Euler–Rayleigh sums for a confined well on the line

(a) A particle on the line is kept in |x| < 1, with ∂ψ/∂n = −4ψ at |x| = 1. It has H = p² − λv, with ħ = 1 and v = x². Enclose the coupling λ₁ above which it has a negative level. Also bound the next such coupling λ₂ with the same symmetry.
(b) As in (a), with v = |x|³.
(c) As in (a), with v = x⁴.

Bounds are rounded outwards (lower ones down, upper ones up). Gaps and percentages come from the rounded numbers as printed.

(a) The lowest state f is even, so work on 0 < x < 1. The wall sets f′(1) = −4f(1). The regular solution of −f″ = λvf is Σ(−λ)ᵏfₖ, with f₀ = 1, and each xⁿ in vfₖ puts xⁿ⁺²/((n + 1)(n + 2)) into fₖ₊₁. With cₖ = fₖ(1) + fₖ′(1)/4, Σ(−λ)ᵏcₖ is entire of order ½ and equals Π(1 − λ/λⱼ). Newton's identities give sₖ = Σλⱼ⁻ᵏ, and sₖ^(−1/k) < λ₁ < sₖ₋₁/sₖ.

Order 1:
  f₁ = x⁴/12
  c₁ = 1/6
  s₁ = c₁ = 1/6
so λ₁ ≥ 6.

Order 2:
  f₂ = x⁸/672
  c₂ = 1/224
  s₂ = c₁s₁ − 2c₂ = 1/36 − 1/112 = 19/1008
so λ₁ ≥ 7.283 and λ₁ ≤ 8.843.

Order 3:
  f₃ = x¹²/88704
  c₃ = 1/22176
  s₃ = c₁s₂ − c₂s₁ + 3c₃ = 19/6048 − 1/1344 + 1/7392 = 337/133056
so λ₁ ≥ 7.3361 and λ₁ ≤ 7.4422.

Order 4:
  f₄ = x¹⁶/21288960
  c₄ = 1/4257792
  s₄ = c₁s₃ − c₂s₂ + c₃s₁ − 4c₄ = 337/798336 − 19/225792 + 1/133056 − 1/1064448 = 3851/11176704
so λ₁ ≥ 7.33981 and λ₁ ≤ 7.35082.

So 7.33981 ≤ λ₁ ≤ 7.35082, a gap of 0.15% of λ₁ itself. Numerically (uncertified) λ₁ ≈ 7.340154. On the same scale the lower bounds 6.00000, 7.28300, 7.33610 and 7.33981 miss it by 18%, 0.78%, 0.055% and 0.0047%, and the upper bounds 8.84300, 7.44220 and 7.35082 by 20%, 1.4% and 0.15%.

Removing the first term from s₂, which works best, gives λ₂ ≥ (19/1008 − 1/7.35082²)^(−1/2) ≥ 54, against about 63.1 (uncertified).

(b) Order 1:
  f₁ = x⁵/20
  c₁ = 9/80
  s₁ = c₁ = 9/80
so λ₁ ≥ 8.88.

Order 2:
  f₂ = x¹⁰/1800
  c₂ = 7/3600
  s₂ = c₁s₁ − 2c₂ = 81/6400 − 7/1800 = 101/11520
so λ₁ ≥ 10.679 and λ₁ ≤ 12.832.

Order 3:
  f₃ = x¹⁵/378000
  c₃ = 19/1512000
  s₃ = c₁s₂ − c₂s₁ + 3c₃ = 101/102400 − 7/32000 + 19/504000 = 1039/1290240
so λ₁ ≥ 10.7485 and λ₁ ≤ 10.8874.

Order 4:
  f₄ = x²⁰/143640000
  c₄ = 1/23940000
  s₄ = c₁s₃ − c₂s₂ + c₃s₁ − 4c₄ = 1039/11468800 − 707/41472000 + 19/13440000 − 1/5985000 = 52805/706019328
so λ₁ ≥ 10.75314 and λ₁ ≤ 10.7668.

So 10.75314 ≤ λ₁ ≤ 10.76680, a gap of 0.13% of λ₁ itself. Numerically (uncertified) λ₁ ≈ 10.753540. On the same scale the lower bounds 8.88000, 10.67900, 10.74850 and 10.75314 miss it by 17%, 0.69%, 0.047% and 0.0037%, and the upper bounds 12.83200, 10.88740 and 10.76680 by 19%, 1.2% and 0.12%.

Removing the first term from s₂, which works best, gives λ₂ ≥ (101/11520 − 1/10.7668²)^(−1/2) ≥ 84.2, against about 97.8 (uncertified).

(c) Order 1:
  f₁ = x⁶/30
  c₁ = 1/12
  s₁ = c₁ = 1/12
so λ₁ ≥ 12.

Order 2:
  f₂ = x¹²/3960
  c₂ = 1/990
  s₂ = c₁s₁ − 2c₂ = 1/144 − 1/495 = 13/2640
so λ₁ ≥ 14.25 and λ₁ ≤ 16.924.

Order 3:
  f₃ = x¹⁸/1211760
  c₃ = 1/220320
  s₃ = c₁s₂ − c₂s₁ + 3c₃ = 13/31680 − 1/11880 + 1/73440 = 61/179520
so λ₁ ≥ 14.3304 and λ₁ ≤ 14.4919.

Order 4:
  f₄ = x²⁴/668891520
  c₄ = 7/668891520
  s₄ = c₁s₃ − c₂s₂ + c₃s₁ − 4c₄ = 61/2154240 − 13/2613600 + 1/2643840 − 7/167222880 = 21509/908371200
so λ₁ ≥ 14.33543 and λ₁ ≤ 14.35028.

So 14.33543 ≤ λ₁ ≤ 14.35028, a gap of 0.10% of λ₁ itself. Numerically (uncertified) λ₁ ≈ 14.335833. On the same scale the lower bounds 12.00000, 14.25000, 14.33040 and 14.33543 miss it by 16%, 0.60%, 0.038% and 0.0028%, and the upper bounds 16.92400, 14.49190 and 14.35028 by 18%, 1.1% and 0.10%.

Removing the first term from s₂, which works best, gives λ₂ ≥ (13/2640 − 1/14.35028²)^(−1/2) ≥ 121, against about 139.8 (uncertified).